Bound states of a waveguide junction with four leads

· · A · ·
← B C D →
· ↓ · ↓ ·

The lettered columns are 3, 2 and 2 wide, and the rows, from the top, 3 and 2 high. Each arrow continues its row or column to infinity. With hard walls, bound the eigenvalues λₙ of −∇² below the continuum.

Bounds are rounded outwards (lower ones down, upper ones up).

The leads are 2 and 3 wide, so the continuum's edge is π²/9 = 1.096623. Cutting off the leads and separating these pieces, with Neumann conditions on all sides that aren't entirely wall, can only lower any level that lies below the edge:

piece | size | hard on | levels/π²
A | 2×3 | left, right, top | too high: (1/2)² + (1/6)² = 5/18
B | 3×2 | top | 0 + (1/4)² = 1/16; too high: (1/3)² + (1/4)² = 25/144
C | 2×2 | bottom | 0 + (1/4)² = 1/16; too high: (1/2)² + (1/4)² = 5/16
D | 2×2 | top | 0 + (1/4)² = 1/16; too high: (1/2)² + (1/4)² = 5/16

With three values below 1/9, at most three levels lie there. Hard walls around BCD give 53/196, too high to show binding.

Hersch's method gives each shared border its own number p, and adds p∫ψ² over that border to the energy on one side and −p∫ψ² on the other, which changes nothing in total. Each rectangle then separates into intervals with these Robin coefficients at their ends (∞ at walls, 0 at leads), and the lettered part's energy is at least the lowest rectangle's level. The table gives each interval's two coefficients and its ground state, with rounded constants and coordinates measured within the rectangle, and adds up the exact levels, each rounded down.

cell | x ends: ground state | y ends: ground state | level ≥
A | (∞, ∞): sin(πx/2) | (−1.31, ∞): sinh(1.31(3−y)) | 2.467 − 1.714 = 0.753
B | (0, 0.7): cos(0.364x) | (0, ∞): cos(πy/4) | 0.132 + 0.616 = 0.748
C | (−0.7, −0.33): cosh(0.829(2−x) − 0.42) | (∞, 1.31): sin(1.20y) | −0.688 + 1.439 = 0.751
D | (0.33, 0): cos(0.367(2−x)) | (0, ∞): cos(πy/4) | 0.134 + 0.616 = 0.750

The lowest is 0.748, which is below the edge and decides nothing.

Cut each lead off. A hard wall at the cut raises the levels. A Robin wall with the coefficient κ = √(t − ε), where t is that lead's threshold, can only lower any level that lies below the energy ε. With ε at the edge, finite elements (Lehmann–Goerisch from below, Ritz from above) bracket the count:

lead kept, in widths | Robin levels ≥ | hard levels ≤ | count | time
0 | 1.139 | 2.009 | 0 | 0.2 s
1/2 | 1.156 | 1.526 | 0 | 0.4 s
3/2 | 1.121 | 1.225 | 0 | 0.4 s

So no level lies below the edge.